Two unequal rooms joined by one door

The hard box 0 < x < 8, 0 < y < 5 has a thin hard wall at x = 5, open for 0 < y < 4. Bound the lowest levels of the continuum −∇².

Bounds, including those on the lowest level's shift, are rounded outwards (lower ones down, upper ones up). Gaps, percentages and the shift come from the printed numbers.

Without the wall, the first levels are 89π²/1600 = 0.5490 and 41π²/400 = 1.012. With the door shut, the first is 2π²/25 = 0.789568. At energy E, the mode sin qy with q = mπ/5 has κ = √(q² − E), and with unit value at the wall and zero at both ends, its slope drops there by D = κ(coth 5κ + coth 3κ).

Weinstein's method lowers the levels by relaxing ψ = 0 on the wall to the single condition ∫gψ dy = 0. Take g = 6 on (4, 4.25) and 1 on (4.25, 5), so that G = ∫g sin qy dy = [6 cos(4q) − 5 cos(17q/4) − cos(5q)]/q. At E = 0.592:

m | κ | D | G | G²/D ≤
1 | 0.4441i | −0.2294 | 0.9564 | −3.987
2 | 0.9935 | 1.992 | −1.659 | 1.382
3 | 1.721 | 3.442 | 1.929 | 1.082
4 | 2.3926 | 4.785 | −1.715 | 0.615
5 | 3.046 | 6.092 | 1.103 | 0.200
6 | 3.6906 | 7.381 | −0.291 | 0.012
7 | 4.3304 | 8.661 | −0.474 | 0.026
8 | 4.9673 | 9.935 | 0.975 | 0.096
9 | 5.602 | 11.20 | −1.083 | 0.105
10 | 6.236 | 12.47 | 0.796 | 0.051

The later terms add at most 0.388, for a total of at most −0.03. A negative total means that the constraint removes the one level below E, so λ₁ ≥ 0.592. From above, let ψ solve −∇²ψ = Eψ in each room. Across the door it is piecewise linear, with 0 at the ends and 3 at 2 and 2 at 3.5. Its transform is F = [13/6 sin(2q) + 10/3 sin(7q/2) − 4 sin(4q)]/q². At E = 0.605:

m | κ | D | F | F²D ≤
1 | 0.458493i | −0.31278 | 6.0950 | −11.61
2 | 0.9870 | 1.979 | 1.208 | 2.89
3 | 1.717 | 3.434 | −1.139 | 4.46
4 | 2.390 | 4.780 | 0.356 | 0.61
5 | 3.044 | 6.088 | −0.338 | 0.70
6 | 3.689 | 7.378 | 0.117 | 0.11
7 | 4.329 | 8.658 | 0.316 | 0.87
8 | 4.966 | 9.932 | −0.326 | 1.06
9 | 5.601 | 11.20 | 0.093 | 0.10
11 | 6.868 | 13.74 | −0.063 | 0.06

The modes that the table skips have F = 0. The later terms add at most 0.69, for a total of at most −0.06. This has the sign of ∫|∇ψ|² − Eψ², so λ₁ ≤ 0.605. With several functions of each kind the sums become matrices, whose negative eigenvalues count the levels. The first row below starts afresh, with a constant g on each piece of wall and a single hat function in each door, and later rows subdivide these, most finely near the wall's tips.

functions g, ψ | λ₁ | λ₂ | λ₃ | λ₄ | λ₁'s gap/shift | time
1, 1 | 0.583 to 0.628 | 1.031 to 1.062 | 1.778 to 1.786 | 1.84 to 1.98 | 23% | 0.1 s
3, 3 | 0.592 to 0.603 | 1.037 to 1.046 | 1.778 to 1.786 | 1.861 to 1.918 | 5.7% | 0.1 s
6, 7 | 0.5944 to 0.5965 | 1.038 to 1.041 | 1.778 to 1.780 | 1.865 to 1.872 | 1.1% | 0.2 s
13, 14 | 0.59505 to 0.59527 | 1.038 to 1.040 | 1.778 to 1.779 | 1.866 to 1.868 | 0.11% | 0.2 s

The shift of λ₁ from the shut room is 0.1942 to 0.1946, and the table divides by the first. That is 81% of what removing the wall would give, with 80% of it open.